Ground-state bootstrap of a soft mode with two components

On the whole of ℝ², with ħ = 1, H = ½(p_x² + p_y²) + V and
  V = −0.5(x² + y²) + (x² + y²)² + x²y².
Bound the ground energy E₀ on both sides.

Bounds, including derived ones, are rounded outwards (lower ones down, upper ones up). Widths and growth factors come from the printed numbers, and keep two significant digits.

Expanded, V = x⁴ + 3x²y² + y⁴ − 0.5x² − 0.5y². The ground state is invariant under y → −y, x → −x and (x, y) → (y, x). The partial derivatives of V are
  V_x = 4x³ + 6xy² − x
  V_y = 6x²y + 4y³ − y
Stationarity, ⟨[H, O]⟩ = 0, gives
  O = xp_x: ⟨p_x²⟩ = 4⟨x⁴⟩ + 6⟨x²y²⟩ − ⟨x²⟩
So E₀ = ⟨ε⟩, with ε = 3x⁴ + 9x²y² + 3y⁴ − x² − y².

Every state has ⟨O†O⟩ ≥ 0, and the ground state also has ⟨O†[H, O]⟩ ≥ 0, as O cannot lower its energy. For O = ∂_x + W, with a polynomial W, these are ⟨P⟩ ≥ 0 and ⟨N⟩ ≥ 0, where
  P = xV_x + W² − W_x, N = ½V_xx − 2WV_x + 0.5|∇W|², and likewise in the other variables.

From below:
  O = ∂_x + 1.4x: P₁ = 4x⁴ + 6x²y² + 0.96x² − 1.4
  O = ∂_y + 1.4y: P₂ = 6x²y² + 4y⁴ + 0.96y² − 1.4
  ε − 0.5P₁ − 0.5P₂ = x⁴ + 3x²y² + y⁴ − 1.48x² − 1.48y² + 1.4
This equals 0.83 + 1.02x²y² + vᵀGv, where the positive pivots of G's Gaussian elimination show that it is a sum of squares:
  v = (y², x², 1), G = [1, 0.99, −0.74; 0.99, 1, −0.74; −0.74, −0.74, 0.57], pivots ≈ 1.0, 0.020, 0.020
Hence E₀ ≥ 0.83.

From above:
  O = ∂_x + 2.8x: N₃ = −22.4x⁴ − 33.6x²y² + 11.6x² + 3y² + 3.42
  O = ∂_y + 2.8y: N₄ = −33.6x²y² − 22.4y⁴ + 3x² + 11.6y² + 3.42
  −ε − 0.17N₃ − 0.17N₄ = 0.808x⁴ + 2.424x²y² + 0.808y⁴ − 1.482x² − 1.482y² − 1.1628
This equals −1.87 + 0.83x²y² + vᵀGv:
  v = (y², x², 1), G = [0.808, 0.797, −0.741; 0.797, 0.808, −0.741; −0.741, −0.741, 0.7072], pivots ≈ 0.81, 0.022, 0.023
Hence E₀ ≤ 1.87.

From below:
  O = ∂_x + 1.04x + 0.636x³ + 0.948xy²: P₅ = 0.404496x⁶ + 1.205856x⁴y² + 0.898704x²y⁴ + 5.32288x⁴ + 7.97184x²y² − 1.8264x² − 0.948y² − 1.04
  O = ∂_x + 1.04x + 0.637x³ + 0.944xy²: N₆ = −5.096x⁶ − 15.196x⁴y² − 11.328x²y⁴ − 5.2200395x⁴ − 7.005744x²y² + 0.445568y⁴ + 10.06744x² + 3.98176y² + 0.0408
  O = ∂_y + 1.04y + 0.948x²y + 0.636y³: P₇ = 0.898704x⁴y² + 1.205856x²y⁴ + 0.404496y⁶ + 7.97184x²y² + 5.32288y⁴ − 0.948x² − 1.8264y² − 1.04
  O = ∂_y + 1.04y + 0.944x²y + 0.637y³: N₈ = −11.328x⁴y² − 15.196x²y⁴ − 5.096y⁶ + 0.445568x⁴ − 7.005744x²y² − 5.2200395y⁴ + 3.98176x² + 10.06744y² + 0.0408
  ε − 0.608P₅ − 0.0487N₆ − 0.608P₇ − 0.0487N₈ = 0.002241632x⁶ + 0.01214632x⁴y² + 0.01214632x²y⁴ + 0.002241632y⁶ − 0.00379427795x⁴ − 0.0113979744x²y² − 0.00379427795y⁴ + 0.00263916x² + 0.00263916y² + 1.26066608
This equals 1.26066608 + Σ vᵀGv:
  v = (xy², x³, x), G = [0.01014632, 0.00107316, −0.0026989872; 0.00107316, 0.002241632, −0.001897138975; −0.0026989872, −0.001897138975, 0.00263916], pivots ≈ 0.010, 0.0021, 7.0×10⁻⁴
  v = (y³, x²y, y), G = [0.002241632, 0.001, −0.001897138975; 0.001, 0.01, −0.003; −0.001897138975, −0.003, 0.00263916], pivots ≈ 0.0022, 0.0096, 5.5×10⁻⁴
Hence E₀ ≥ 1.26066608.

Give weight 1 to x and y and weight 2 to each momentum. Both conditions, for all O up to a total weight, and stationarity, for products of two such O, form a semidefinite program in the moments. Its least and greatest ⟨H⟩ bound E₀, and its duals are checked exactly. The width between the bounds is relative to the zero-point energy, E₀ − min V ≈ 1.34.

constraints | free moments | lower | upper | width | seconds
⟨V⟩ with position moments only | 3 | −0.0626 | none | — | 0.02
weight 2, without ⟨O†[H, O]⟩ ≥ 0 | 3 | 0.85 | none | — | 0.02
weight 2 (8 operators) | 3 | 0.85 | 1.85 | 0.75 | 0.04
weight 3 (16 operators) | 6 | 1.2698 | 1.339 | 0.052 | 0.07
weight 4 (30 operators) | 10 | 1.274827 | 1.2762 | 0.0010 | 0.1
weight 5 (50 operators) | 15 | 1.27485704 | 1.2748591 | 1.5×10⁻⁶ | 0.2
weight 6 (80 operators) | 21 | 1.27485710 | 1.27485712 | 1.5×10⁻⁸ | 0.5

Trial states give E₀ ≤ 1.290 (Hartree product) and E₀ ≤ 1.27485711 (44 oscillator states a variable). The bootstrap's upper bound passes the first at weight 4.

With constraints left out at weight 4, each bound's distance from the opposite end of the best interval, [1.27485710, 1.27485711], grows by the factor in brackets:

restriction | lower | upper
momenta appear in no product | 1.262 (×430) | 1.85 (×430)
no product of two momenta | 1.27462 (×7.9) | 1.2762 (×1.0)
no O above weight 2 mixes variables | 1.257 (×590) | 1.353 (×58)
⟨O†O⟩ only without momenta | 0.85 (×14000) | 1.38 (×78)
⟨O†O⟩ only to weight 3 | 1.2702 (×150) | 1.295 (×15)

The same constraints bound other means. The further columns are uncertified.

mean of | certified at weight 4 | a loose optimum at weight 2, without ⟨O†[H, O]⟩ ≥ 0 | Hartree product state
x² | [0.27245, 0.27346] | 0.3626 | 0.27
x²y² | [0.06519, 0.06587] | 0 within 10⁻⁴ | 0.072
x⁴ | [0.2047, 0.2058] | 0.2630 | 0.20
p_x² | [0.94102, 0.94169] | 0.69 | 0.95

The loose optimum has ⟨x⁴⟩/⟨x²⟩² = 2.00, while the true ratio is in [2.737, 2.773]. O = x − 0.07x³ − 0.11xy² has zero mean, ⟨O[H, O]⟩ ≤ 0.4217 and ⟨O²⟩ ≥ 0.2316, so E₁ − E₀ ≤ 1.821 (diagonalization gives 1.811). The variance of x is at least 0.272, so the dipole sum rule makes its polarizability at least 4 × 0.272² ≥ 0.295.